Ground-state bootstrap of coupled anharmonic modes

On the whole of ℝ⁴, with ħ = 1, H = ½(p_x² + p_y² + p_z² + p_w²) + V and
  V = −0.5x² + 0.25x⁴ − y² + 0.1y⁴ + z² + 0.25z⁴ − 0.5w² + w⁴ + 0.5y²w² − 0.25xyzw + 0.25y²z².
Bound the ground energy E₀ on both sides.

Bounds, including derived ones, are rounded outwards (lower ones down, upper ones up). Widths and growth factors come from the printed numbers.

The ground state is invariant under (z, w) → (−z, −w), (y, w) → (−y, −w) and (x, w) → (−x, −w). The partial derivatives of V are
  V_x = x³ − 0.25yzw − x
  V_y = −0.25xzw + 0.4y³ + 0.5yz² + yw² − 2y
  V_z = −0.25xyw + 0.5y²z + z³ + 2z
  V_w = −0.25xyz + y²w + 4w³ − w
Stationarity, ⟨[H, O]⟩ = 0, gives
  O = xp_x: ⟨p_x²⟩ = ⟨x⁴⟩ − 0.25⟨xyzw⟩ − ⟨x²⟩
  O = yp_y: ⟨p_y²⟩ = −0.25⟨xyzw⟩ + 0.4⟨y⁴⟩ + 0.5⟨y²z²⟩ + ⟨y²w²⟩ − 2⟨y²⟩
  O = zp_z: ⟨p_z²⟩ = −0.25⟨xyzw⟩ + 0.5⟨y²z²⟩ + ⟨z⁴⟩ + 2⟨z²⟩
  O = wp_w: ⟨p_w²⟩ = −0.25⟨xyzw⟩ + ⟨y²w²⟩ + 4⟨w⁴⟩ − ⟨w²⟩
So E₀ = ⟨ε⟩, with ε = 0.75x⁴ − 0.75xyzw + 0.3y⁴ + 0.75y²z² + 1.5y²w² + 0.75z⁴ + 3w⁴ − x² − 2y² + 2z² − w².

Every state has ⟨O†O⟩ ≥ 0, and the ground state also has ⟨O†[H, O]⟩ ≥ 0, as O cannot lower its energy. For O = ∂_x + W, with a polynomial W, these are ⟨P⟩ ≥ 0 and ⟨N⟩ ≥ 0, where
  P = xV_x + W² − W_x, N = ½V_xx − 2WV_x + 0.5|∇W|², and likewise in the other variables.

From below:
  O = ∂_x + 0.4x: P₁ = x⁴ − 0.25xyzw − 0.84x² − 0.4
  O = ∂_y + 0.1y: P₂ = −0.25xyzw + 0.4y⁴ + 0.5y²z² + y²w² − 1.99y² − 0.1
  O = ∂_z + 1.9z: P₃ = −0.25xyzw + 0.5y²z² + z⁴ + 5.61z² − 1.9
  O = ∂_w + 1.9w: P₄ = −0.25xyzw + y²w² + 4w⁴ + 2.61w² − 1.9
  ε − 0.5P₁ − 0.5P₂ − 0.5P₃ − 0.5P₄ = 0.25x⁴ − 0.25xyzw + 0.1y⁴ + 0.25y²z² + 0.5y²w² + 0.25z⁴ + w⁴ − 0.58x² − 1.005y² − 0.805z² − 2.305w² + 2.15
This equals −0.76 + Σ vᵀGv, where the positive pivots of G's Gaussian elimination show that it is a sum of squares:
  v = (w², z², y², x², 1), G = [1, 0, 0.25, −0.1, −1.1525; 0, 0.25, 0.08, 0, −0.4025; 0.25, 0.08, 0.1, 0, −0.5025; −0.1, 0, 0, 0.25, −0.29; −1.1525, −0.4025, −0.5025, −0.29, 2.91], pivots ≈ 1.0, 0.25, 0.012, 0.19, 0.047
  v = (yz, xw), G = [0.09, −0.125; −0.125, 0.2], pivots ≈ 0.090, 0.026
Hence E₀ ≥ −0.76.

From above:
  O = ∂_x + 2x: N₅ = −4x⁴ + xyzw + 5.5x² + 1.5
  O = ∂_y + 0.5y: N₆ = 0.25xyzw − 0.4y⁴ − 0.5y²z² − y²w² + 2.6y² + 0.25z² + 0.5w² − 0.875
  O = ∂_z + 2z: N₇ = xyzw − 2y²z² − 4z⁴ + 0.25y² − 6.5z² + 3
  O = ∂_w + 2.8w: N₈ = 1.4xyzw − 5.6y²w² − 22.4w⁴ + 0.5y² + 11.6w² + 3.42
  −ε − 0.2N₅ − 0.79N₆ − 0.28N₇ − 0.17N₈ = 0.05x⁴ − 0.1655xyzw + 0.016y⁴ + 0.205y²z² + 0.242y²w² + 0.37z⁴ + 0.808w⁴ − 0.1x² − 0.209y² − 0.3775z² − 1.367w² − 1.03015
This equals −1.84 + 0.026y²w² + Σ vᵀGv:
  v = (w², z², y², x², 1), G = [0.808, 0, 0.108, −0.0215, −0.6835; 0, 0.37, 0.0175, 0, −0.18875; 0.108, 0.0175, 0.016, 0, −0.1045; −0.0215, 0, 0, 0.05, −0.05; −0.6835, −0.18875, −0.1045, −0.05, 0.80985], pivots ≈ 0.81, 0.37, 7.4×10⁻⁴, 0.038, 0.041
  v = (yz, xw), G = [0.17, −0.08275; −0.08275, 0.043], pivots ≈ 0.17, 0.0027
Hence E₀ ≤ 1.84.

Give weight 1 to x, y, z and w and weight 2 to each momentum. Both conditions, for all O up to a total weight, and stationarity, for products of two such O, form a semidefinite program in the moments. Its least and greatest ⟨H⟩ bound E₀, and its duals are checked exactly. The width between the bounds is relative to the zero-point energy, E₀ − min V ≈ 3.36.

constraints | free moments | lower | upper | width | seconds
⟨V⟩ with position moments only | 15 | −2.7501 | none | — | 0.05
weight 2, without ⟨O†[H, O]⟩ ≥ 0 | 15 | −0.70 | none | — | 0.08
weight 2 (19 operators) | 15 | −0.70 | 1.77 | 0.74 | 0.1
weight 3 (55 operators) | 47 | 0.50 | 1.16 | 0.20 | 0.3
weight 4 (140 operators) | 119 | 0.6062 | 0.76 | 0.046 | 3
weight 5 (316 operators) | 283 | 0.61260 | 0.645 | 0.0096 | 80

Trial states give E₀ ≤ 0.636 (Hartree product) and E₀ ≤ 0.61297 (26 oscillator states a variable).

With constraints left out at weight 4, each bound's distance from the opposite end of the best interval, [0.61260, 0.61297], grows by the factor in brackets:

restriction | lower | upper
no product of two momenta | 0.582 (×4.6) | 0.78 (×1.1)
no O above weight 2 mixes three variables | 0.6037 (×1.4) | 0.78 (×1.1)
⟨O†O⟩ only to weight 3 | 0.513 (×15) | 0.87 (×1.7)
no O of weight 4 acts on x | 0.597 (×2.4) | 0.85 (×1.6)
no O of weight 4 acts on w | 0.590 (×3.4) | 0.85 (×1.6)

The same constraints bound other means. The further columns are uncertified.

mean of | certified at weight 4 | a loose optimum at weight 2, without ⟨O†[H, O]⟩ ≥ 0 | Hartree product state
x² | [0.654, 0.672] | 1.272 | 0.67
y² | [2.57, 3.52] | 4.15 | 3.27
z² | [0.239, 0.255] | 0.26 | 0.24
w² | [0.229, 0.255] | 0.26 | 0.23
x²y² | [1.64, 2.39] | 5.28 | 2.18
z²w² | [0.055, 0.067] | 0.068 | 0.055
y²w² | [0.55, 0.76] | 1.09 | 0.75
x⁴ | [1.073, 1.096] | 1.618 | 1.09
p_x² | [0.4168, 0.4238] | 0.20 | 0.42

The loose optimum has ⟨x⁴⟩/⟨x²⟩² = 1.00, as if |x| took a single value, while the true ratio is in [2.37, 2.57]. The covariance of x² and y² is in [−0.8, 0.8], which leaves its sign open. The variance of x is at least 0.654, so the dipole sum rule makes its polarizability at least 4 × 0.654² ≥ 1.710.